Boundary terms in a cluster bound for the infinite-U Hubbard model on a chain with four-rings and six sites per cell at n = 1/2

Spin-½ electrons move on an infinite one-dimensional lattice with sites A, B, C, D, E and F in each cell, and the operators c are projected so that no site is doubly occupied. Each cell's bonds, with the far end's cell offset in brackets, are of four types:
  α: A–B, C–D
  β: A–D
  γ: A–F, D–E, A–E(1), F–D(1)
  δ: B–C
Coordination numbers are 4 for A and D, and 2 for B, C, E and F.

  H = −Σ_bonds t T_ij,

with T_ij = Σ_σ (c†_iσ c_jσ + h.c.) and n_i = n_i↑ + n_i↓. Here t = 1. There are n = 1/2 electrons per site, or 3 per cell, and e is the ground-state energy per site.

Take the cluster A0 B0 C0 D0 F0 E1, with sites numbered 1 to 6 in that order. Sites are named by position, so B1 is site B of cell 1. Which equalities between the means of equivalent operators raise its lower bound on e most, once the weights of H's own terms are optimized?

Bounds are rounded outwards (lower ones down, upper ones up). Gaps and percentages come from the printed numbers.

Averaging a ground state over the lattice's symmetries keeps its energy and gives equivalent terms equal means. The equivalent sites are A ~ D, B ~ C and E ~ F. So if a cluster operator h has the same total coefficient, for each type of term, as one cell of H − μ Σ n_i, then 6e − 3μ = ⟨h⟩, which is at least the lowest level λ of h over all sectors of particle number and Sᶻ. Each bound has its own best μ, and a cluster's means refer to a mixture of the lowest states of h with the right density. The cluster has the bonds α 12 34, β 14, γ 15 16, δ 23. Equal weights give
  h = −(T_12 + T_14 + T_23 + T_34) − 2(T_15 + T_16) − μ[(n_1 + n_2 + n_3 + n_4 + n_5 + n_6)],
and e ≥ −0.8095 at μ ≈ 0.00. The largest sector has 90 states. Some of the means that should agree are (uncertified)
  T_12 0.414, T_34 0.679;
  n_2 0.495, n_3 0.518.
The optimized weights, at μ = 0, round to
  h = −1.56 T_12 − 0.44 T_34 − T_14 − 4(T_15 + T_16)/2 − T_23 + 0.07 n_1 − 0.07 n_4 − 0.07 n_2 + 0.07 n_3.
With 0, 1, 2, … electrons the lowest levels are about 0.00, −3.41, −4.65, −4.772, −4.55, −3.46, 0.00. The proved minimum gives e ≥ −4.7719/6 ≥ −0.7954.

Upper bounds come from trial states. Uncorrelated sites, filled at random, have energy 0. A Fermi sea with one fixed spin direction on each site (a net spin of 0.25 per site) gives e ≤ −0.6170. Matrix-product states of bond dimension 16, 40 and 100 give e ≤ −0.7379, −0.7387 and −0.7388. A gap is the distance from a lower bound to −0.7388, relative to the energy 0.7388 gained over the uncorrelated sites.

If operators O₁ and O₂ are equivalent in the lattice, a multiple of O₁ − O₂ may be added to h, and the best one forces ⟨O₁⟩ = ⟨O₂⟩. Below, operators are averaged over the permutations generated by (5 6). We write S_i for the spin at i and S_ij = ½ c†_i σ c_j + h.c. (σ being the Pauli matrices). For the five types of operator whose means disagree most, among simple ones on up to three orbitals, imposing just the most violated relation gives
  T_24 − T_13, with mean 0.345: e ≥ −0.7813;
  n_3 T_24 − n_2 T_13, with mean 0.302: e ≥ −0.7773;
  S_1·S_23 − S_4·S_23, with mean 0.240: e ≥ −0.7808;
  n_1 T_24 − n_4 T_13, with mean 0.203: e ≥ −0.7822;
  S_1·S_3 − S_2·S_4, with mean 0.166: e ≥ −0.7793.
Each step below makes such trials and keeps the best, reoptimizing all coefficients. An arrow is a translation, and ~ another symmetry.
step | O₁ | O₂ | their sites | ⟨O₁⟩, ⟨O₂⟩ before | both after | lower bound | its rise as a share of the starting gap
1 | n_3 T_24 | n_2 T_13 | C0 B0 D0 ~ B0 A0 C0 | 0.268, −0.034 | 0.084 | −0.7773 | 32%
2 | S_3·S_12 | S_2·S_34 | C0 A0 B0 ~ B0 C0 D0 | −0.097, −0.119 | −0.095 | −0.7759 | 2.5%
3 | S_4·S_13 | S_1·S_24 | D0 A0 C0 ~ A0 B0 D0 | −0.050, −0.063 | −0.057 | −0.7757 | 0.4%
4 | S_1·S_23 | S_4·S_23 | A0 B0 C0 ~ D0 B0 C0 | −0.061, −0.085 | −0.054 | −0.7754 | 0.5%
5 | n_1 T_34 | n_4 T_12 | A0 C0 D0 ~ D0 A0 B0 | 0.158, 0.146 | 0.167 | −0.7753 | 0.2%
6 | n_1 n_3 | n_2 n_4 | A0 C0 ~ B0 D0 | 0.250, 0.244 | 0.248 | −0.7752 | 0.2%
7 | n_1 n_2 | n_3 n_4 | A0 B0 ~ C0 D0 | 0.220, 0.211 | 0.222 | −0.7750 | 0.4%
8 | n_1 T_24 | n_4 T_13 | A0 B0 D0 ~ D0 A0 C0 | 0.073, 0.065 | 0.067 | −0.7748 | 0.4%
9 | T_13 | T_24 | A0 C0 ~ B0 D0 | 0.211, 0.202 | 0.203 | −0.7748 | 0%

At step 2 the largest mismatch, 0.044 between n_2 T_34 and n_3 T_12, would have gained 0.0007, against 0.0014 for the one kept.

Optimizing the weights of H's terms imposes 3 relations and gives −0.7954. Whole families add to that:
family | more relations | lower bound | share of that gap closed
+ S_k·S_ij | 6 | −0.7755 | 35%
+ n_k T_ij | 6 | −0.7763 | 34%
+ n_k S_i·S_j | 6 | −0.7770 | 33%
+ S_i·S_j | 2 | −0.7792 | 29%
+ T_ij | 1 | −0.7813 | 25%
+ n_i n_j | 2 | −0.7919 | 6.2%
+ n_k n_i n_j | 2 | −0.7930 | 4.2%
+ the families on up to two orbitals together | 5 | −0.7770 | 33%
+ the families on up to three orbitals together | 25 | −0.7747 | 37%
The single families' largest mismatches at the optimized weights are S_1·S_23 −0.022 against S_4·S_23 −0.262; n_3 T_24 0.268 against n_2 T_13 −0.034; n_4 S_1·S_3 0.020 against n_1 S_2·S_4 −0.064; S_1·S_3 −0.009 against S_2·S_4 −0.175; T_24 0.465 against T_13 0.120; n_1 n_2 0.217 against n_3 n_4 0.196; n_1 n_2 n_3 0.035 against n_2 n_3 n_4 0.014.
The last row took 0.1 s from a warm start, and the nine chosen relations reach 99.5% of its gain over their starting point.

The gap 0.0359 of the best bound splits among the terms of H by the difference of their uncertified means:
term | coefficient per site | mean in the bound | in the best trial state | part of the gap
T_ij on α bonds | −1/3 | 0.2947 | 0.4262 | −0.0438
T_ij on β bonds | −1/6 | 0.5612 | 0.3325 | 0.0381
T_ij on γ bonds | −2/3 | 0.6543 | 0.6118 | 0.0283
T_ij on δ bonds | −1/6 | 0.8804 | 0.8012 | 0.0132
These approximate parts add up to 0.0358.

Result: −0.7747 ≤ e ≤ −0.7388, a gap of 4.9%. The lower bound comes from adding the families on up to three orbitals together, by a separate certificate that is not shown. The best mean-field energy found, −0.6170, is too high by 0.1218 to 0.1577.